A quantum dot of 15 unit cubes in three layers

Layer 1:
· · · · ·
· · A B ·
· · · · ·
C · · · ·

Layer 2:
· · D · ·
· · E F ·
· · G H I
J K L · M

Layer 3:
· · · · ·
· · N · ·
· · O · ·
· · · · ·

Layers are stacked along z, with x to the right and y up the page. Bound the lowest eigenvalue λ of the continuum −∇² in the union of A to O, with ψ = 0 on its surface. Where is the coarse lower bound's slack?

Bounds are rounded outwards (lower ones down, upper ones up). Gaps come from the printed bounds.

Enlarging the dot lowers λ, so the enclosing 5×4×3 box gives λ ≥ π²(1/25 + 1/16 + 1/9) ≥ 2.108. The ball of the same volume 15, with a radius just under 1.5300, lies lower too (Faber–Krahn), so λ ≥ π²/1.5300² ≥ 4.216. Along a wall-to-wall chord of length ℓ, the kinetic energy is at least π²/ℓ² per unit probability. Summed over the axis-parallel chords through a point, 1/ℓ² is 1/16 + 1/9 + 1/4 = 61/144 in E and G; 1/4 + 1/4 + 1/4 = 3/4 in F; 1/16 + 1/9 + 1 = 169/144 in L; 1/9 + 1/4 + 1 = 49/36 in A, H, I, J and N; 1/4 + 1/4 + 1 = 3/2 in B and O; 1/16 + 1 + 1 = 33/16 in D; and no less in C, K and M. So λ ≥ 61π²/144 ≥ 4.180.

A plane section, which costs at least its own lowest level (certified separately), can replace two of the chords. Each cube then pays for its section and for the chord normal to it.

normal | sections and their lower bounds | a cheapest cube | λ ≥
x | ADEGLNO 4.14; BFH 9.58; CJ, IM 12.33; K 19.73 | G: 4.14 + π²/9 | 5.23
y | ABEFN 4.69; CJKL, GHIO 9.35; D, M 19.73 | E: 4.69 + π²/16 | 5.30
z | DEFGHIJKLM 4.26; AB, NO 12.33; C 19.73 | E: 4.26 + π²/9 | 5.35

The inscribed 2×1×2 box ABEF gives λ ≤ 3π²/2 ≤ 14.81. A better trial state mixes the normalized ground states of three boxes, each extended by zero: u₁ on ABEF (2×1×2, level 14.81), u₂ on EFGH (2×2×1, level 14.81) and u₃ on EGNO (1×2×2, level 14.81). Where they overlap, (∫uᵢuⱼ, ∫∇uᵢ·∇uⱼ) is (0.360, 2.67) for u₁u₂ and u₂u₃; (0.114, 0.283) for u₁u₃. These are rounded to the safe side, and ψ = 9u₁ + 10u₂ + 9u₃ has ∫ψ² ≥ 410.068 and ∫|∇ψ|² ≤ 4887.266, so λ ≤ 11.92.

Hersch's method gives each shared face its own number p, and adds p∫ψ² over that face to the energy on one side and −p∫ψ² on the other, which changes nothing in total. Each cube then separates into intervals with these Robin coefficients at their ends (∞ at walls), and λ is at least the lowest cube's level. The table gives each interval's two coefficients and its ground state, with rounded constants and coordinates measured within the cube, and adds up the exact levels, each rounded down.

cube | x ends: ground state | y | z | level ≥
A | (∞, 0.1): sin(1.63x) | (∞, ∞): sin(πy) | (∞, −1.9): sinh(1.80z) | 2.66 + 9.86 − 3.24 = 9.28
B | (−0.1, ∞): sin(1.50(1−x)) | (∞, ∞): sin(πy) | (∞, −1.8): sinh(1.68z) | 2.26 + 9.86 − 2.82 = 9.30
C | (∞, ∞): sin(πx) | (∞, ∞): sin(πy) | (∞, −3.2): sinh(3.19z) | 9.86 + 9.86 − 10.18 = 9.54
D | (∞, ∞): sin(πx) | (−3.2, ∞): sinh(3.19(1−y)) | (∞, ∞): sin(πz) | 9.86 − 10.18 + 9.86 = 9.54
E | (∞, 0.9): sin(1.99x) | (0.7, 3.2): sin(1.55(1−y) + 0.45) | (1.9, 1.9): cos(1.69z − 0.84) | 3.97 + 2.38 + 2.85 = 9.20
F | (−0.9, ∞): sin(0.542(1−x)) | (0.9, ∞): sin(1.99(1−y)) | (1.8, ∞): sin(2.25(1−z)) | 0.29 + 3.97 + 5.04 = 9.30
G | (∞, 1.1): sin(2.06x) | (2.6, −0.7): sin(0.221y + 0.085) | (∞, 1.8): sin(2.25z) | 4.24 + 0.04 + 5.04 = 9.32
H | (−1.1, 2.6): sinh(0.961(1−x) + 0.39) | (∞, −0.9): sin(0.542y) | (∞, ∞): sin(πz) | −0.93 + 0.29 + 9.86 = 9.22
I | (−2.6, ∞): sinh(2.57(1−x)) | (3.2, ∞): sin(2.48(1−y)) | (∞, ∞): sin(πz) | −6.61 + 6.15 + 9.86 = 9.40
J | (∞, −2.6): sinh(2.57x) | (∞, ∞): sin(πy) | (3.2, ∞): sin(2.48(1−z)) | −6.61 + 9.86 + 6.15 = 9.40
K | (2.6, −3.2): cosh(3.20x + 1.1) | (∞, ∞): sin(πy) | (∞, ∞): sin(πz) | −10.25 + 9.86 + 9.86 = 9.47
L | (3.2, ∞): sin(2.48(1−x)) | (∞, −2.6): sinh(2.57y) | (∞, ∞): sin(πz) | 6.15 − 6.61 + 9.86 = 9.40
M | (∞, ∞): sin(πx) | (∞, −3.2): sinh(3.19y) | (∞, ∞): sin(πz) | 9.86 − 10.18 + 9.86 = 9.54
N | (∞, ∞): sin(πx) | (0.1, ∞): sin(1.63(1−y)) | (−1.9, ∞): sinh(1.80(1−z)) | 9.86 + 2.66 − 3.24 = 9.28
O | (∞, ∞): sin(πx) | (∞, −0.1): sin(1.50y) | (−1.8, ∞): sinh(1.68(1−z)) | 9.86 + 2.26 − 2.82 = 9.30

Hence λ ≥ 9.20, set by E, which beats the planes' 5.35. Subdividing tightens this. Each row below uses the optimal p on its grid for the lower bound, and Rayleigh–Ritz with piecewise triquadratic functions for the upper one. Graded parts grow as 1:3:5 from both ends.

parts per side | numbers p | functions | lower | upper | gap/upper | time
1 | 17 | 35 | 9.28 | 10.73 | 14% | 10 ms
2 equal | 248 | 567 | 9.60 | 10.52 | 8.7% | 60 ms
4 equal | 2432 | 5999 | 9.97 | 10.42 | 4.3% | 0.6 s
4 graded | 2432 | 5999 | 10.08 | 10.39 | 3.0% | 0.6 s
6 graded | 8712 | 22055 | 10.21 | 10.37 | 1.5% | 5.1 s

With undivided cubes, the best p makes all 15 levels equal, and their Lagrange multipliers act as probabilities. On the best trial state the 15 inequalities have a total slack of 10.37 − 9.28 ≈ 1.1. The shares, uncertified, are:

cube | multiplier | trial probability | slack
E | 36.1% | 39.1% | 45.1%
G | 17.8% | 18.5% | 20.0%
F | 17.4% | 17.3% | 18.1%
H | 8.5% | 7.4% | 4.3%
A | 4.7% | 4.8% | 2.3%
N | 4.7% | 4.5% | 3.2%
O | 4.3% | 3.6% | 2.0%
B | 4.3% | 3.5% | 1.8%
D | 1.4% | 0.9% | 1.8%
L | 0.5% | 0.3% | 1.0%
the other five together | 0.3% | 0.1% | 0.4%